Density-matrix conditions for isobenzofuran in the Pariser–Parr–Pople model

The molecule is C₈H₆O, with the SMILES c1ccc2cocc2c1. Its nine heavy atoms, numbered in that order, have one π orbital each, and the 10 bonds are 1–2–…–9, 1–9 and 4–8. The Hamiltonian is H = −t Σ hᵢⱼ + Σ εᵢnᵢ + U Σ nᵢ↑nᵢ↓ + Σ Vᵢⱼ(nᵢ − zᵢ)(nⱼ − zⱼ), where hᵢⱼ = Σσ (c†ᵢσ cⱼσ + h.c.) hops along a bond. Here t = 2.4 eV and U = 8 eV. The site energy εᵢ is −10 eV on oxygen 6, and 0 elsewhere. The core charge zᵢ is 2 on atom 6, and 1 elsewhere. The geometry is idealized as flat, with bonds of 1.4 Å and regular rings. The last sum has each pair of atoms once. At r Å apart, Vᵢⱼ is the screened form U/(2√(1 + 0.6117r²)) rounded to 0.01 eV, which at the shortest distances gives 2.70 eV at 1.40 Å, 1.97 eV at 2.265 Å and 1.87 eV at 2.42 Å.

We bound E₀, the lowest energy of this finite lattice model with 10 π electrons and any spin, by minimizing ⟨H⟩ under conditions that every two-electron density matrix obeys. The dual solutions are verified in interval arithmetic.

Bounds are rounded outwards (lower ones down, upper ones up). Gaps, gains and their percentages come from the printed numbers.

The Hückel levels are −11.108, −5.106, −2.932, −2.864, −0.708, 1.272, 3.074, 3.108 and 5.264 eV, so 10 free electrons close a shell below a gap of 1.980 eV. The best determinant found, which breaks spin symmetry with |n↑ − n↓| up to 0.49, gives E₀ ≤ −27.572 eV and a Lanczos vector of spin 0 over 15,876 determinants gives E₀ ≤ −29.207 eV, a correlation energy of 1.635 eV.

Averaged over spin rotations and the symmetry (1↔2, 3↔9, 4↔8, 5↔7), the one- and two-electron density matrices have 906 distinct entries, which fix ⟨H⟩ and are tied by ⟨Σnᵢ⟩ = 10 and ⟨c†c(Σnᵢ − 10)⟩ = 0. Condition D asks for ⟨A†A⟩ ≥ 0 for every combination A of products cc, which gives blocks of 45 singlet and 36 triplet pairs. Alone, it lets all 45 electron pairs take the ground state of two electrons with the one-body terms divided by 9, after the products of charges are expanded. That energy is at least −3.9016 eV for a singlet and −3.8998 eV for a triplet, so E₀ ≥ 83.07 + 45×(−3.9016) = −92.5020 eV. This puts 5.39 electrons in one orbital.

Q does the same for c†c†, and G for c†c less a constant, with 81 charge and 81 spin operators. T1 and T2 ask for ⟨A†A + AA†⟩ ≥ 0 with A made of ccc or of c†cc, in which three-electron terms cancel. Here their terms lie on at most two atoms or on one of the 13 connected triples. Symmetry splits the blocks further.

conditions | largest block | seconds | E₀ ≥ | gap/correlation energy
DQ | 25 | 1.3 | −31.135 | 118%
DG | 41 | 3.4 | −29.725 | 32%
DQG | 41 | 4.5 | −29.509 | 18%
DQG + T1 | 49 | 5.6 | −29.442 | 14%
DQG + T2 terms within a bond | 41 | 4.6 | −29.509 | 18%
DQG + T2 terms on any two atoms | 113 | 7.2 | −29.428 | 14%
DQG + T1 + T2 | 152 | 13 | −29.340 | 8.1%

The optima found violate the missing conditions by these lowest eigenvalues, for A with a unit vector of coefficients over distinct products of spin orbitals.

optimum | Q (singlet, triplet) | G (charge, spin) | T1 (spin ½, 3/2) | T2 (spin ½, 3/2)
D | −4.0, −4.0 | −20, −22 | −4.0, −1.5 | −17, −17
DQ | imposed | −0.26, −0.29 | −0.068, −0.019 | −0.22, −0.15
DG | −0.051, −0.012 | imposed | −0.019, ≥ 0 | −0.043, −0.015
DQG | imposed | imposed | −0.0059, ≥ 0 | −0.0095, −0.0095
DQG + T1 | imposed | imposed | imposed | −0.0070, −0.0081

A most violated T2 operator at the DQG optimum has 26%, 66% and 8% of its weight on one, two and three atoms. Of the 0.169 eV that T1 and T2 gain together, T1 alone brings 40% and T2 within bonds 0%. Taking one block out of DQG lowers its unrounded bound (in eV) by 0.775 for G's charge block, 0.468 for G's spin block, 0.145 for Q's singlets, 0.093 for D's singlets, 0.021 for Q's triplets and 0.005 for D's triplets. Some of the uncertified optimal moments compare with the symmetry-averaged trial state's as follows.

moment | DQ | DQG | all five | trial state
⟨n₁⟩ | 1.018 | 1.016 | 1.015 | 1.014
⟨n₃⟩ | 1.012 | 1.010 | 1.009 | 1.008
⟨n₄⟩ | 1.043 | 1.042 | 1.045 | 1.046
⟨n₅⟩ | 1.060 | 1.052 | 1.052 | 1.051
⟨n₆⟩ | 1.733 | 1.760 | 1.760 | 1.760
⟨n₁↑n₁↓⟩ | 0.132 | 0.166 | 0.172 | 0.175
⟨n₃↑n₃↓⟩ | 0.126 | 0.157 | 0.163 | 0.167
⟨n₄↑n₄↓⟩ | 0.147 | 0.193 | 0.208 | 0.214
⟨n₅↑n₅↓⟩ | 0.156 | 0.174 | 0.178 | 0.183
⟨n₆↑n₆↓⟩ | 0.737 | 0.767 | 0.768 | 0.770
⟨h₁₂⟩ | 1.022 | 1.050 | 1.043 | 1.025
⟨h₁₉⟩ | 1.416 | 1.374 | 1.388 | 1.419
⟨h₃₄⟩ | 0.941 | 0.943 | 0.937 | 0.913
⟨h₄₅⟩ | 1.240 | 1.240 | 1.256 | 1.275
⟨h₄₈⟩ | 0.890 | 0.898 | 0.918 | 0.919
⟨S₁·S₂⟩ | −0.276 | −0.205 | −0.193 | −0.176
⟨S₁·S₉⟩ | −0.482 | −0.335 | −0.333 | −0.339
⟨S₃·S₄⟩ | −0.255 | −0.167 | −0.149 | −0.133
⟨S₄·S₅⟩ | −0.380 | −0.266 | −0.263 | −0.263
natural occupation 4 | 1.914 | 1.913 | 1.918 | 1.920
natural occupation 5 | 1.906 | 1.801 | 1.799 | 1.828
natural occupation 6 | 0.095 | 0.201 | 0.197 | 0.167
natural occupation 7 | 0.087 | 0.088 | 0.085 | 0.083

As the electron number N varies, the first three rungs give these lower bounds.

N | best determinant | trial spin | E₀ ≤ | DQ | DG | DQG | last gap/correlation energy
8 | −29.285 | 0 | −30.648 | −32.604 | −31.163 | −31.026 | 28%
9 | −29.949 | 1/2 | −31.271 | −33.440 | −32.018 | −31.789 | 39%
10 | −27.572 | 0 | −29.207 | −31.135 | −29.725 | −29.509 | 18%
11 | −20.883 | 1/2 | −22.224 | −24.238 | −23.349 | −22.731 | 38%
12 | −11.423 | 0 | −12.748 | −14.364 | −13.888 | −13.003 | 19%